Entropy of ternary arrays with restricted plaquette sums

Each site of the infinite square lattice holds 0, 1 or 2, and every 2×2 block must sum to 2 or 3. All such arrays have weight 1. Bound κ = lim Z^(1/N), where Z sums these weights on a rectangle of N sites with free boundaries. The entropy per site is ln κ.

Bounds are rounded outwards (lower ones down, upper ones up), and the gaps between them come from the printed numbers.

Let λₙ and μₙ be the growth factors of Z per row on an open strip and on a cylinder, with rows of n sites. Building Z column by column instead uses a matrix S that is symmetric, because the weights are mirror symmetric. Rayleigh's principle for S, with half of a strip as trial vector, gives κ^(n−m) ≥ λₙ/λₘ for odd m < n, and tr Sⁿ gives κⁿ ≤ μₙ for even n (Calkin–Wilf).

Each growth factor is the top eigenvalue of a transfer matrix T. Rows equivalent under spatial symmetry form one class, as do those joined by a slash, which continue alike. Entry (i, j) sums the weights of all rows of class j that can follow one of class i. Rows that are forbidden, or that nothing can follow, are left out.

Strip of 1, on 0, 1, 2: T = [1 1 1; 1 1 1; 1 1 1], so λ₁ = 3.
Strip of 2, on 00, 01, 02/11, 12: T = [0 0 3 2; 0 2 3 0; 1 2 0 0; 1 0 0 0] maps (8, 14, 9, 2) to (31, 55, 36, 8), so 31/8 ≤ λ₂ ≤ 8/2. Numerically, λ₂ ≈ 3.9493. Closing it changes nothing, so μ₂ = λ₂.
Strip of 3, on 000, 001, 002, 010/101, 011/102, 012, 020/111/202, 021/112, 121/212: T = [0 0 0 0 0 0 3 4 2; 0 0 0 0 2 1 3 2 0; 0 0 1 0 2 1 0 0 0; 0 0 0 2 4 0 3 0 0; 0 1 1 2 2 0 0 0 0; 0 1 1 0 0 0 0 0 0; 1 2 0 2 0 0 0 0 0; 1 1 0 0 0 0 0 0 0; 1 0 0 0 0 0 0 0 0] maps (69, 100, 51, 185, 122, 24, 102, 27, 11) to (436, 628, 319, 1164, 765, 151, 639, 169, 69), so 319/51 ≤ λ₃ ≤ 436/69. Numerically, λ₃ ≈ 6.2789.
Cylinder of 3, on 000, 001, 002, 011, 012, 111, 112: T = [0 0 0 0 0 1 3; 0 0 0 1 2 1 0; 0 0 0 1 0 0 0; 0 1 1 2 0 0 0; 0 1 0 0 0 0 0; 1 3 0 0 0 0 0; 1 0 0 0 0 0 0] maps (22, 41, 17, 53, 13, 47, 7) to (68, 126, 53, 164, 41, 145, 22), so 126/41 ≤ μ₃ ≤ 41/13. Numerically, μ₃ ≈ 3.0922.
Cylinder of 4, on 0000, 0001, 0002, 0011, 0012, 0101, 0102/0111, 0112, 0121, 0202/1111, 0212/1112, 1212: T = [0 0 0 0 0 0 0 0 0 3 8 2; 0 0 0 0 0 0 2 4 1 3 2 0; 0 0 1 0 2 0 2 0 1 0 0 0; 0 0 0 1 2 0 4 2 0 0 0 0; 0 0 1 1 1 0 0 0 0 0 0 0; 0 0 0 0 0 2 8 0 0 3 0 0; 0 1 1 2 0 2 2 0 0 0 0 0; 0 2 0 1 0 0 0 0 0 0 0 0; 0 1 1 0 0 0 0 0 0 0 0 0; 1 4 0 0 0 2 0 0 0 0 0 0; 1 1 0 0 0 0 0 0 0 0 0 0; 1 0 0 0 0 0 0 0 0 0 0 0] maps (80, 122, 54, 108, 23, 278, 157, 44, 22, 140, 25, 10) to (640, 982, 436, 870, 185, 2232, 1262, 352, 176, 1124, 202, 80), so 640/80 ≤ μ₄ ≤ 202/25. Numerically, μ₄ ≈ 8.0368.

Each eigenvalue lies between a Rayleigh quotient and the largest ratio (Tv)ᵢ/vᵢ of a positive vector (Collatz–Wielandt), and what follows uses those enclosures unrounded, or the exact values. The table takes the best m, and gives the least gap so far in ln κ over the entropy, Δ ≈ 0.465 per site.
n | m | κ ≥ | κ ≤ | gap/Δ | time
2 | 1 | 1.3164 | 1.9873 | 89% | <0.01 s
3 | 1 | 1.4467 | – | 68% | <0.01 s
4 | 3 | 1.5474 | 1.6838 | 18% | <0.01 s
5 | 3 | 1.5741 | – | 14% | <0.01 s
6 | 3 | 1.5724 | 1.6240 | 6.7% | 0.01 s
7 | 5 | 1.5850 | – | 5.2% | <0.01 s
8 | 5 | 1.5828 | 1.6049 | 2.7% | 0.09 s
9 | 7 | 1.5885 | – | 2.2% | 0.09 s
10 | 7 | 1.5868 | 1.5975 | 1.2% | 1 s
11 | 9 | 1.5898 | – | 1.0% | 1 s
12 | 9 | 1.5886 | 1.5942 | 0.59% | 15 s

Parity matters here: λ₅/λ₄ = 1.6013 exceeds κ and μ₃^(1/3) = 1.457 is below κ.

Altogether 1.5898 ≤ κ ≤ 1.5942, so 0.4636 ≤ ln κ ≤ 0.4664. With activities exp(∓0.2) for state 2, μ₁₂ gives κ ≤ 1.5735 and κ ≤ 1.6198. By convexity, with κ ≥ 1.5898, its share ρ of the sites obeys 0.051 ≤ ρ ≤ 0.094.